Inner projections for two electrons on a 3-sphere, with truncated Coulomb repulsion

Two electrons on the surface of a 3-sphere in ℝ⁴ have H = −½(∇₁² + ∇₂²) + V, with V = 5/(1 + r) along the chord r, for unit radius. E is the second level of symmetry ¹D°, whose states are functions of r times (x₁y₂ − x₂y₁)(z₁ − z₂) + (x₁z₂ − x₂z₁)(y₁ − y₂).

Bounds are rounded outwards (lower ones down, upper ones up). Gaps come from the printed numbers.

Write the state as f(r) times the free state with orbital momenta 1 and 2. On f, H = 11/2 + K + V, and means ⟨…⟩ have the weight r⁶(4 − r²)^(3/2) on [0, 2]. Here Krᵏ = ¼k(k + 10) rᵏ − k(k + 5) rᵏ⁻², so Kr² = −14 + 6r² and Kr³ = −24r + (39/4)r³. Its levels are 0, 6, 14, 24, … ⟨Krᵏ⟩ = 0 and ⟨r⟩ = μ = (16384/3465)/π ≈ 1.505105 give ⟨r²⟩ = 7/3, ⟨r³⟩ = (32/13)μ, ⟨r⁴⟩ = 6, ⟨r⁵⟩ = (256/39)μ, ⟨r⁶⟩ = 33/2 and ⟨r⁷⟩ = (4096/221)μ.

Schwarz's inequality gives V ≥ |g⟩⟨g|/⟨g²/V⟩ for any g. Choosing g = (K − ε)f makes this weaker repulsion solvable: it lifts as many of K's levels above ε as the quadratic form G = ⟨fg⟩ + ⟨g²/V⟩ has negative directions. Try f = 1 − (3/7)r², with Kf = 6 − (18/7)r² and 1/V = (1 + r)/5:
⟨f²⟩ = ⟨1 − (6/7)r² + (9/49)r⁴⟩ = 1 − 2 + 54/49 = 5/49
⟨(1 + r)f²⟩ = ⟨1 + r − (6/7)r² − (6/7)r³ + (9/49)r⁴ + (9/49)r⁵⟩ = 5/49 + (61/637)μ.
So G ≈ 0.049234(ε − 6)² − 0.10204(ε − 6), negative from 6.000 to 8.073. Hence E − 11/2 ≥ 8.072.

At ε = 8.135, one of two levels must be lifted:
f = 1 − 0.296r² − 0.0801r³
g = −3.991 + 1.9224r + 0.63196r² − 0.1293615r³
⟨fg⟩ ≈ −0.2667473
⟨g²/V⟩ ≈ 0.2667324.
G ≈ −0.0000149 < 0, so E − 11/2 ≥ 8.135. Bazley's projection on 2, 3, 4, 8 and 16 of K's eigenfunctions gives 8.103, 8.1327, 8.13496, 8.1354043 and 8.135408211.

Building f from the first n of 1, r², r³, …, with Rayleigh–Ritz in the same, encloses E − 11/2. Gaps are relative to V's shift of this level, about 2.14.
n | lower | upper | gap | time
3 | 8.13513 | 8.13545 | 0.015% | 10 ms
4 | 8.135396 | 8.135410 | 0.00065% | 20 ms
6 | 8.135408184 | 8.135408232 | 2.2×10⁻⁶% | 30 ms
So, with Bazley's lower bound, 13.635408211 ≤ E ≤ 13.635408232.